A quantum dot of eleven unit cubes in two layers

Layer 1:
· A B ·
C D · ·
E · · ·

Layer 2:
· F G H
· I · ·
J K · ·

Layers are stacked along z, with x to the right and y up the page. Bound the lowest eigenvalue λ of the continuum −∇² in the union of A to K, with ψ = 0 on its surface. Where is the coarse lower bound's slack?

Bounds are rounded outwards (lower ones down, upper ones up). Gaps come from the printed bounds.

Enlarging the dot lowers λ, so the enclosing 4×3×2 box gives λ ≥ π²(1/16 + 1/9 + 1/4) ≥ 4.180. The ball of the same volume 11, with a radius just under 1.3797, lies lower too (Faber–Krahn), so λ ≥ π²/1.3797² ≥ 5.184. Along a wall-to-wall chord of length ℓ, the kinetic energy is at least π²/ℓ² per unit probability. Summed over the axis-parallel chords through a point, 1/ℓ² is 1/9 + 1/9 + 1/4 = 17/36 in F; 1/4 + 1/4 + 1/4 = 3/4 in A and D; 1/9 + 1/4 + 1 = 49/36 in G, I and K; 1/4 + 1/4 + 1 = 3/2 in B, C, E and J; 1/9 + 1 + 1 = 19/9 in H. So λ ≥ 17π²/36 ≥ 4.660.

A plane section, which costs at least its own lowest level (certified separately), can replace two of the chords. Each cube then pays for its section and for the chord normal to it.

normal | sections and their lower bounds | a cheapest cube | λ ≥
x | ADFIK 4.69; CEJ 9.58; BG 12.33; H 19.73 | F: 4.69 + π²/9 | 5.78
y | ABFGH 4.69; CDI, EJK 9.58 | F: 4.69 + π²/9 | 5.78
z | ABCDE 8.12; FGHIJK 8.91 | A: 8.12 + π²/4 | 10.58

The inscribed 2×1×2 box ABFG gives λ ≤ 3π²/2 ≤ 14.81. A better trial state mixes the normalized ground states of four boxes, each extended by zero: u₁ on ABFG (2×1×2, level 14.81), u₂ on ADFI (1×2×2, level 14.81), u₃ on FGH (3×1×1, level 20.84) and u₄ on CD (2×1×1, level 22.21). Where they overlap, (∫uᵢuⱼ, ∫∇uᵢ·∇uⱼ) is (0.360, 2.67) for u₁u₂; (0.486, 6.54) for u₁u₃; (0.129, 0.779) for u₂u₃; (0.216, 1.61) for u₂u₄. These are rounded to the safe side, and ψ = 9u₁ + 10u₂ + u₃ + u₄ has ∫ψ² ≥ 263.448 and ∫|∇ψ|² ≤ 3369.76, so λ ≤ 12.80.

Hersch's method gives each shared face its own number p, and adds p∫ψ² over that face to the energy on one side and −p∫ψ² on the other, which changes nothing in total. Each cube then separates into intervals with these Robin coefficients at their ends (∞ at walls), and λ is at least the lowest cube's level. The table gives each interval's two coefficients and its ground state, with rounded constants and coordinates measured within the cube, and adds up the exact levels, each rounded down.

cube | x ends: ground state | y | z | level ≥
A | (∞, 1.5): sin(2.17x) | (0.3, ∞): sin(1.74(1−y)) | (∞, 0.2): sin(1.69z) | 4.72 + 3.03 + 2.85 = 10.60
B | (−1.5, ∞): sinh(1.29(1−x)) | (∞, ∞): sin(πy) | (∞, 0): sin(πz/2) | −1.66 + 9.86 + 2.46 = 10.66
C | (∞, −2.1): sinh(2.03x) | (1.9, ∞): sin(2.27(1−y)) | (∞, ∞): sin(πz) | −4.12 + 5.14 + 9.86 = 10.88
D | (2.1, ∞): sin(2.31(1−x)) | (∞, −0.3): sin(1.35y) | (∞, 0.5): sin(1.84z) | 5.33 + 1.82 + 3.37 = 10.52
E | (∞, ∞): sin(πx) | (∞, −1.9): sinh(1.80y) | (∞, 1): sin(2.03z) | 9.86 − 3.24 + 4.11 = 10.73
F | (∞, 1.4): sin(2.15x) | (0.9, ∞): sin(1.99(1−y)) | (−0.2, ∞): sin(1.43(1−z)) | 4.61 + 3.97 + 2.05 = 10.63
G | (−1.4, 3): sinh(1.33(1−x) + 0.47) | (∞, ∞): sin(πy) | (0, ∞): cos(πz/2) | −1.76 + 9.86 + 2.46 = 10.56
H | (−3, ∞): sinh(2.98(1−x)) | (∞, ∞): sin(πy) | (∞, ∞): sin(πz) | −8.91 + 9.86 + 9.86 = 10.81
I | (∞, ∞): sin(πx) | (1.8, −0.9): sinh(0.747y + 0.44) | (−0.5, ∞): sin(1.17(1−z)) | 9.86 − 0.56 + 1.35 = 10.65
J | (∞, −0.7): sin(0.921x) | (∞, ∞): sin(πy) | (−1, ∞): (1−z) | 0.84 + 9.86 = 10.70
K | (0.7, ∞): sin(1.92(1−x)) | (∞, −1.8): sinh(1.68y) | (∞, ∞): sin(πz) | 3.68 − 2.82 + 9.86 = 10.72

Hence λ ≥ 10.52, set by D, which falls short of the planes' 10.58 only by rounding. Subdividing tightens this. Each row below uses the optimal p on its grid for the lower bound, and Rayleigh–Ritz with piecewise triquadratic functions for the upper one. Graded parts grow as 1:3:5 from both ends.

parts per side | numbers p | functions | lower | upper | gap/upper | time
1 | 13 | 26 | 10.62 | 12.14 | 13% | 10 ms
2 equal | 184 | 420 | 11.11 | 11.93 | 6.9% | 50 ms
4 equal | 1792 | 4424 | 11.46 | 11.84 | 3.2% | 0.4 s
4 graded | 1792 | 4424 | 11.56 | 11.82 | 2.2% | 0.4 s
6 graded | 6408 | 16236 | 11.67 | 11.81 | 1.2% | 3.4 s

With undivided cubes, the best p makes all 11 levels equal, and their Lagrange multipliers act as probabilities. On the best trial state the 11 inequalities have a total slack of 11.81 − 10.62 ≈ 1.2. The shares, uncertified, are:

cube | multiplier | trial probability | slack
A | 25.1% | 28.7% | 30.7%
F | 21.3% | 27.3% | 22.8%
D | 19.6% | 14.5% | 27.6%
I | 12.8% | 11.5% | 6.1%
G | 7.8% | 8.7% | 3.7%
B | 7.7% | 8.2% | 3.6%
C | 3.7% | 0.8% | 4.1%
K | 0.7% | 0.2% | 0.9%
E | 0.8% | <0.1% | 0.2%
the other two together | 0.5% | 0.1% | 0.3%